Building the Kantorovich potential of five electrons on 10 sites of a simple cubic lattice

A finite lattice model has five electrons, at most one per site. The sites are A (0,1,0), B (0,0,1), C (0,1,1), D (0,2,1), E (1,2,1), F (0,3,1), G (1,3,1), H (0,1,2), J (0,2,2), K (1,2,2). The Coulomb pair energy 60/r is rounded to w = 60, 42, 35, 30, 27, 24, 20, 19 at squared distances r² = 1, 2, 3, 4, 5, 6, 9, 10. The mean occupations are ρ = A 0.4, B 0.3, C 0.6, D 0.7, E 0.6, F 0.4, G 0.4, H 0.5, J 0.6, K 0.5. A plan is a mixture of configurations (lists of occupied sites) with these means, and V is the least mean repulsion of any plan. No quantum state with these occupations has less.

The pair energies are
   B  C  D  E  F  G  H  J  K
A 42 60 42 35 27 24 30 27 24
B    60 30 27 20 19 42 27 24
C       60 42 30 27 60 42 35
D          60 60 42 42 60 42
E             42 60 35 42 60
F                60 27 42 35
G                   24 35 42
H                      60 42
J                         60

Given any potential u on the sites, call a configuration's repulsion minus its sum of u its net energy. If c is the lowest of the 252 net energies, averaging gives V ≥ c + Σ u_i ρ_i. Start from the Hartree potential Σ_{j≠i} w_ij ρ_j, rounded: u = A 163, B 155, C 205, D 217, E 203, F 182, G 175, H 188, J 202, K 191. The lowest is ADGHK, with c = 354 − 163 − 217 − 175 − 188 − 191 = −580, so V ≥ −580 + 961.9 = 381.9.

If every lowest configuration has at most k electrons in a set S, but ρ(S) > k, raising u on S by δ gains δ(ρ(S) − k), until a fuller configuration ties. Each step scans many sets for an S with a large gain. It lists the configurations that are lowest, then one that ties with them soonest and its present net energy.
1. S = CDEHJK has ρ = 3.5 but gets 3 from ADGHK. CEFHK has 4 there, at 408 − 205 − 203 − 182 − 188 − 191 = −561, so δ = 19. Now u = (163, 155, 224, 236, 222, 182, 175, 207, 221, 210), c = −637, V ≥ 391.4.
2. S = ABCDEJK has ρ = 3.7 but gets 3 from ADGHK, CEFHK. BCEFJ has 4 there, at 374 − 155 − 224 − 222 − 182 − 221 = −630, so δ = 7. Now u = (170, 162, 231, 243, 229, 182, 175, 207, 228, 217), c = −658, V ≥ 396.3.
3. S = DJ has ρ = 1.3 but gets at most 1 from ADGHK, BCEFJ, CEFHK. CDGJK has 2 there, at 445 − 231 − 243 − 175 − 228 − 217 = −649, so δ = 9. Now u = (170, 162, 231, 252, 229, 182, 175, 207, 237, 217), c = −667, V ≥ 399.
4. S = DEFG has ρ = 2.1 but gets 2 from ADGHK, BCEFJ, CDGJK. CDEGJ has 3 there, at 470 − 231 − 252 − 229 − 175 − 237 = −654, so δ = 13. Now u = (170, 162, 231, 265, 242, 195, 188, 207, 237, 217), c = −693, V ≥ 400.3.
5. S = ACDEFH has ρ = 3.2 but gets at most 3 from ADGHK, BCEFJ, CDEGJ, CDGJK. CDEFJ has 4 there, at 480 − 231 − 265 − 242 − 195 − 237 = −690, so δ = 3. Now u = (173, 162, 234, 268, 245, 198, 188, 210, 237, 217), c = −702, V ≥ 400.9.
6. S = ABCDJK has ρ = 3.1 but gets at most 3 from ADGHK, BCEFJ, CDEFJ, CDEGJ, CEFHJ. CDGJK has 4 there, at 445 − 234 − 268 − 188 − 237 − 217 = −699, so δ = 3. Now u = (176, 165, 237, 271, 245, 198, 188, 210, 240, 220), c = −711, V ≥ 401.2.
7. S = HJ has ρ = 1.1 but gets 1 from ADGHK, BCEFJ, CDEFJ, CDEGJ, CDGJK. ADEHJ has 2 there, at 433 − 176 − 271 − 245 − 210 − 240 = −709, so δ = 2. Now u = (176, 165, 237, 271, 245, 198, 188, 212, 242, 220), c = −713, V ≥ 401.4.
8. S = CEHK has ρ = 2.2 but gets 2 from ADEHJ, ADGHK, BCEFJ, CDEFJ, CDEGJ, CDGJK. ADEHK has 3 there, at 412 − 176 − 271 − 245 − 212 − 220 = −712, so δ = 1. Now u = (176, 165, 238, 271, 246, 198, 188, 213, 242, 221), c = −715, V ≥ 401.6.

The lowest configurations can now be mixed into ρ, and such a plan attains the bound:
probability | configuration | repulsion | sum of u
0.3 | ADGHK | 42 + 24 + 30 + 24 + 42 + 42 + 42 + 24 + 42 + 42 = 354 | 1069
0.3 | BCEFJ | 60 + 27 + 20 + 27 + 42 + 30 + 42 + 42 + 42 + 42 = 374 | 1089
0.1 | ADEHJ | 42 + 35 + 30 + 27 + 60 + 42 + 60 + 35 + 42 + 60 = 433 | 1148
0.1 | CDEFJ | 60 + 42 + 30 + 42 + 60 + 60 + 60 + 42 + 42 + 42 = 480 | 1195
0.1 | CDEJK | 60 + 42 + 42 + 35 + 60 + 60 + 42 + 42 + 60 + 60 = 503 | 1218
0.1 | CDGHK | 60 + 27 + 60 + 35 + 42 + 42 + 42 + 24 + 42 + 42 = 416 | 1131
Hence V = 0.3·354 + 0.3·374 + 0.1·433 + 0.1·480 + 0.1·503 + 0.1·416 = 401.6, which is 79.1 below the mean field, Σ_{i<j} w_ij ρ_i ρ_j = 480.7. Relative to that 79.1, the gap was 25% initially, 6.7% after step 2, 1.6% after step 4, 0.51% after step 6 and 0.25% after step 7.